Second-order bounds on the dipole moment μ_z of 3-chlorothiophene

3-Chlorothiophene, C₄H₃ClS, is the planar ring S–CH–C(Cl)–CH–CH, numbered 1 to 5 in that order, with Cl6 on C3. The ring atoms lie on a circle in the yz plane, with z pointing from its centre to S1 and numbers increasing from +z towards +y, and outside bonds are radial. It has S1–C2 = 1.72, C2–C3 = 1.38, C3–C4 = 1.42, C4–C5 = 1.38, C5–S1 = 1.72, C3–Cl6 = 1.74 and C–H = 1.09 Å. Ĥ is the Coulomb Hamiltonian of 8 π electrons (52 more are frozen) in 6 orbitals: π₁² π₂² π₃² π₄² of Hartree–Fock (RHF) in cc-pVDZ, and the 2 virtual π combinations closest to the STO-3G space. Its rounded integrals define a finite-basis problem, not the continuum one. Energies are in Eh, with totals counted from E(RHF) = −1010.227 Eh. The Fock levels are π₁ −0.558 (25% on C3), π₂ −0.478 (66% on Cl6), π₃ −0.350, π₄ −0.335 (29% on C2), π₅ 0.199 and π₆ 0.333 (38% on C4). Percentages are uncertified weights of orbitals on atoms and, below, of vectors in excitations i → a of the RHF determinant (only the largest are listed).

ψ is the lowest of 105 ¹A′ states (in Cs), and A is the dipole moment μ_z, Σqz over all charges q, about the centre of nuclear charge (in D). Operators are projected on these states. Enclose ⟨A⟩ in ψ with a width quadratic in the error of the trial states φ: Ritz vectors in the Hartree–Fock determinant's Krylov spaces. A sharp floor under the second level may be used. Bounds are rounded outwards. Widths are taken from the printed bounds; other table entries, intermediate steps and diagnostics use unrounded values.

As exceptions, shares of the width and ratios quoted in the text come from the printed numbers. The bound s on the sine of φ's angle to ψ is rounded up.

The one-electron matrix of A has the rounded eigenvalues −8.98, −3.64, −3.62, 2.37, 2.39, 9.42, and the frozen electrons add 0.62. Filling the unrounded ones from either end with 4 pairs gives A₋ = −27.2 ≤ A ≤ A₊ = 21.8. The second ¹A′ level (42% π₃ → π₅), rounded down, is β = 0.242. A verified Cholesky factorization of Ĥ − β plus a rank-one term proves that only ψ lies below it (this step needs the whole matrix, and is not timed below). Let E and a be the means in φ, r = (Ĥ − E)φ, σ = ‖r‖ and f = (A − a)φ. By Temple and Eckart, the sine of φ's angle to ψ is at most s = σ/√(σ² + (β − E)²).

For x ⊥ φ, subtracting [Ĥ, |x⟩⟨φ| − |φ⟩⟨x|] from A leaves ⟨A⟩ unchanged since ψ is an eigenstate (the hypervirial theorem). In φ, the mean becomes a′ = a − 2⟨r, x⟩ and the spread ρ = ‖f − Kx‖, where K is Ĥ − E projected off φ. Splitting ψ along and across φ then puts ⟨A⟩ between a′ ∓ 2sρ + s²(A∓ − a′ ∓ 2σ‖x‖), and solving Kx ≈ f removes the term linear in s.

Krylov 6 has E = −0.0467 and σ = 0.003465, so s = 0.003465/√(0.003465² + 0.2887²) ≈ 0.0121. It has a = 0.66884, ‖f‖ = 5.355 and ⟨r, f⟩ = 0.00657. On f, K has mean 0.42524 and root mean square 0.43635, so the best multiple is x = (0.42524/0.43635²) f = 2.23 f, with ρ = 5.355×√(1 − (0.42524/0.43635)²) ≈ 1.20. With x minimizing ρ among m vectors f, Kf, …:
m | ms | ρ | ‖x‖ | a′ | 2sρ | lower | upper
0 | – | 5.36 | 0 | 0.66884 | 0.129 | 0.53 | 0.81
1 | 0.3 | 1.20 | 12.0 | 0.63951 | 0.0288 | 0.606 | 0.672
2 | 1 | 0.561 | 13.0 | 0.63684 | 0.0135 | 0.619 | 0.654
4 | 2 | 0.173 | 13.4 | 0.63561 | 0.00416 | 0.627 | 0.643
8 | 3 | 0.0110 | 13.5 | 0.63543 | 0.000265 | 0.6311 | 0.6388
16 | 4 | 1.23×10⁻⁵ | 13.5 | 0.63547 | 2.95×10⁻⁷ | 0.6314 | 0.6386

At m = 8 the bounds are 0.63543 − 0.000265 − 0.000144×(27.84 + 0.094) and 0.63543 + 0.000265 + 0.000144×(21.16 + 0.094). The two terms in ρ are then 6.9% of the width, against 92% at m = 0. The last x is 50% π₃ → π₅, 23% π₄ → π₅ and 14% π₄ → π₆, and its largest contributions to a′ − a are −0.020 (π₃ → π₅), −0.0068 (π₄ → π₅) and −0.0053 (π₄ → π₆).

Diagonalization gives 0.63552, from which these errors are counted. Each row uses the first m within 15% of its best width, and the last column divides its width by 0.118, the distance from RHF's 0.754 to the uncertified true 0.636 (A₋ or A₊ marks a bound no better than that):
φ | dimension | σ | s | error of a | of the last a′ | width at m = 0 | m used | lower | upper | relative width
RHF | 1 | 0.189 | 0.617 | 0.12 | 0.0047 | 35 | 2 | −14 | 13 | 230
Krylov 2 | 2 | 0.0667 | 0.229 | 0.13 | 0.0025 | 7.7 | 4 | −1.1 | 2.0 | 26
Krylov 4 | 4 | 0.0122 | 0.0424 | 0.092 | −0.00048 | 1.0 | 8 | 0.583 | 0.675 | 0.78
Krylov 6 | 6 | 0.00347 | 0.0121 | 0.033 | −5.5×10⁻⁵ | 0.28 | 8 | 0.6311 | 0.6388 | 0.065
Krylov 8 | 8 | 0.000632 | 0.00219 | 0.0047 | 3.0×10⁻⁷ | 0.048 | 16 | 0.63538 | 0.63563 | 0.0021

From Krylov 2 to Krylov 8, s falls 100-fold, the plain width 160-fold and the corrected one 12000-fold. The RHF value, 0.754011, is first excluded by Krylov 4, and Krylov 8 proves that correlation in this space lowers ⟨A⟩ by 0.11838 to 0.11864 D. ⟨A⟩ is positive, as Krylov 4 is the first to prove. Of the uncertified shift, −0.118, changes of occupation (chiefly π₁ −0.022, π₃ −0.041, π₄ −0.059, π₅ +0.078 and π₆ +0.049) supply −0.029. The other −0.089 is off-diagonal, A_pq times the density matrix, with its largest terms from π₃–π₅ (2×2.87×(−0.0164) ≈ −0.094), π₁–π₃ (2×2.43×(−0.0145) ≈ −0.070) and π₂–π₄ (2×4.28×0.00825 ≈ 0.071).